Two protons and two neutrons in the 0d3/2 shell with pairing and a quadrupole force: bounds on the lowest I = 2, T = 0 level

Two protons and two neutrons occupy one j = 3/2 orbit, a finite basis of 8 states, as in the simplest model of ³⁶Ar on a ³²S core. In MeV,
H = −2 n₀ − 0.2 n₁ + 0.6 n₂ − 0.2 n₃,
where n_J counts the pairs of angular momentum J = 0, …, 3 (isospin 1 for even J, 0 for odd). The pair energies are those of a quadrupole–quadrupole attraction, rounded, with a further 1 MeV of attraction for J = 0. Bound E, the lowest of the two levels with total spin I = 2 and isospin T = 0.

After allowing for any numerical error, bounds are rounded outwards (lower ones down, upper ones up). The percentage comes from the printed numbers.

⟨H⟩ depends only on the mean n_J ≥ 0, so minimizing it under any conditions that every state obeys bounds E from below. There are 4·3/2 = 6 pairs, so E ≥ 6·(−2) = −12. Written as a sum over pairs, T² fixes Y = n₀ + n₂ at T(T + 1)/2 + 3·4·2/8 = 3. Likewise I² fixes X = 2 n₁ + 6 n₂ + 12 n₃ at I(I + 1) + 4·2·j(j + 1) = 6 + 30 = 36. These sum rules give −6.600, at n₀ = 3 and n₃ = 3.

The square of the rank-k multipole operator (k = 2, …, 3) can't be negative. Recoupled into pairs, it is G_k = 4 + 2 Σ R_k(J) n_J ≥ 0, with R_k(J) = −4(−1)^J{3/2 3/2 J; 3/2 3/2 k} (a 6j symbol). The isovector one (k ≥ 1) is G′_k = 12 + 2 (Σ_(J even) − 3 Σ_(J odd)) R_k(J) n_J ≥ 0. The SO(5) quasi-spin Casimir gives n₀ = [(4 − v)(10 − v)/4 + t(t + 1)]/4 at seniority v and reduced isospin t. State counting allows (v, t) = (2, 1) and (4, 0), with n₀ = 3/2 and 0, so n₀ ≤ 3/2.

Of these 6 inequalities the minimum violates three. Each step imposes the violated one that raises the bound most.
1. Imposing n₀ ≤ 3/2 gives E ≥ −2.7000, at n₀ = 3/2, n₁ = 9/10, n₂ = 3/2 and n₃ = 21/10. In its place, G₃ (which was −1.8) would give −4.520 and G′₁ (which was −4.8) would give −4.650.
Now all 6 hold. The linear program's multipliers give a certificate, in which no term after the first is negative in this sector. Using Σ n_J = 6,
H = −2.7 + 2.6 (3/2 − n₀) + 0.8 (Y − 3) ≥ −2.7.
Leaving out one group at a time, the linear program falls to −4.520 without seniority, and can spare the G′_k, the even-rank G_k or the odd-rank G_k.

Trial states in this sector bound E from above. The best I = 2, T = 0 vector in 5 determinants (3 ms), with n_J ≈ 1.50, 0.90, 1.50, 2.10, gives E ≤ −2.6999. Before rounding, the best vector is within 10⁻⁶ MeV of the linear program (<1 ms), so −2.7000 ≤ E ≤ −2.6999 MeV. The sum rules alone fell short by 150% of the 2.5999 MeV of binding below −0.1000, the mean energy of all T = 0 states.

Nearby spins have these numbers of levels, lower bound and upper bound.
I | levels | linear program | E ≤
0 | 1 | −5.30 | −5.29
2 | 2 | −2.70 | −2.69
4 | 1 | 1.20 | 1.21
The lowest T = 0 level lies at or below −5.29. Run on all 3 possible spins, the linear program proves that it has I = 0, the least bound among the rest being −2.70 at I = 2.